Smearing bounds for a quantum plasma of three species

Point charges Z fill space on a rigid background of charge density −3/(4πr_s³), with Coulomb forces, in Hartree units. We bound the ground-state energy per particle, ε, at r_s = 0.03, 0.4, 1 and 8.

Species | Fixed share | Z | Mass | Statistics
A | 0.4 | 1 | 1 | Fermi, two flavours
B | 0.5 | 2 | 2 | Bose
C | 0.1 | 5 | 5 | Fermi, one flavour

Bounds are rounded outwards (lower ones down, upper ones up) unless marked ≈ or "about", and each species' trial energy is rounded up. Gaps come from the printed numbers.

Following Lieb and Narnhofer, smear each charge over a radius R, with a share Q(y) of it within yR. By Newton's theorem that lowers the repulsion, and with the self-energies Z²α/R added the electrostatic energy is positive. Here α = (1 + ∫₀¹Q²/y² dy)/2. The background costs ZβR²/(2r_s³) more, with β = ∫₀¹y² dQ. The best R = r_s∛(Zα/β) bounds the potential energy by −cZ^(5/3)/r_s, where c = (3/2)∛(α²β).

(a) The density ∝ (1 + 2y³)(1 − y⁴)/y² has Q = (20/21)y + (10/21)y⁴ − (4/21)y⁵ − (5/21)y⁸, so Q²/y² = 400/441 + (400/441)y³ − (160/441)y⁴ + (100/441)y⁶ − (40/63)y⁷ + (16/441)y⁸ − (100/441)y¹⁰ + (40/441)y¹¹ + (25/441)y¹⁴. Then 2α = 1 + 400/441 + 100/441 − 32/441 + 100/3087 − 5/63 + 16/3969 − 100/4851 + 10/1323 + 5/1323 = 613979/305613, and β = 20/63 + 20/63 − 20/147 − 4/21 = 136/441. So ∛(α/β) = 1.482 and c ≤ 1.0165.

(b) The density ∝ (1 + 5y)(1 − y⁵)/y² has Q = (21/55)y + (21/22)y² − (7/110)y⁶ − (3/11)y⁷, so Q²/y² = 441/3025 + (441/605)y + (441/484)y² − (147/3025)y⁵ − (399/1210)y⁶ − (63/121)y⁷ + (49/12100)y¹⁰ + (21/605)y¹¹ + (9/121)y¹². Then 2α = 1 + 441/3025 + 441/1210 + 147/484 − 49/6050 − 57/1210 − 63/968 + 49/133100 + 7/2420 + 9/1573 = 235689/138424, and β = 7/55 + 21/44 − 21/440 − 7/33 = 91/264. So ∛(α/β) = 1.352 and c ≤ 0.9448.

(c) The density ∝ y²(1 + 3y²)(1 − y²) has Q = (21/16)y⁵ + (15/8)y⁷ − (35/16)y⁹, so Q²/y² = (441/256)y⁸ + (315/64)y¹⁰ − (285/128)y¹² − (525/64)y¹⁴ + (1225/256)y¹⁶. Then 2α = 1 + 49/256 + 315/704 − 285/1664 − 35/64 + 1225/4352 = 5845/4862, and β = 15/16 + 35/24 − 315/176 = 20/33. So ∛(α/β) = 0.9973 and c ≤ 0.9042.

The uniform ball has α = β = 3/5 and c = 9/10, the best of these. Here ⟨Z^(5/3)⟩ = 0.4 + 0.5 × 3.1748 + 0.1 × 14.620 = 3.4494, which one radius for all would raise to ∛(⟨Z²⟩²⟨Z⟩) = ∛(4.9² × 1.9) = 3.5731. Ideal Fermi seas bound the kinetic energy by (0.4 × 0.39103 + 0.1 × 0.049267)/r_s² ≈ 0.16134/r_s². From above, fermions take the best of a Fermi sea, a polarized one and a polarized determinant of Gaussians on a bcc lattice while bosons take a Bogoliubov state or a bcc crystal of Gaussians. The species are either mixed but independent, or apart in neutral domains, and the table has each one's energy per particle.

r_s | 0.03 | 0.4 | 1 | 8
ε ≥, uniform balls of one radius | 72.0 | −7.032 | −3.055 | −0.3995
ε ≥, (a) | 62.3 | −7.758 | −3.345 | −0.4358
ε ≥, (b) | 70.6 | −7.140 | −3.098 | −0.4049
ε ≥, (c) | 75.3 | −6.789 | −2.958 | −0.3874
ε ≥, uniform balls with R ∝ ∛Z | 75.7 | −6.753 | −2.944 | −0.3856
A mixed | 425.4 (sea) | 1.763 (sea) | 0.119 (sea) | −0.0363 (crystal)
B mixed | −22.0 (Bogoliubov) | −2.142 (Bogoliubov) | −1.211 (crystal) | −0.2389 (crystal)
C mixed | −132.9 (crystal) | −17.942 (crystal) | −7.623 (crystal) | −1.0148 (crystal)
ε ≤, mixed | 145.9 | −2.160 | −1.320 | −0.2354
A apart | 1212.5 (sea) | 5.761 (sea) | 0.647 (sea) | −0.0457 (crystal)
B apart | −26.3 (Bogoliubov) | −2.623 (Bogoliubov) | −1.360 (crystal) | −0.2891 (crystal)
C apart | −148.0 (sea) | −26.814 (crystal) | −11.595 (crystal) | −1.5708 (crystal)
ε ≤, apart | 457.1 | −1.688 | −1.580 | −0.3199
best gap/(0.9⟨Z^(5/3)⟩/r_s) | 68% | 59% | 44% | 17%

With each species in its own neutral domain, the kinetic bound becomes about 0.45398/r_s², so ε ≥ 400.9 at r_s = 0.03. That exceeds the upper bound, so there they don't separate in that way.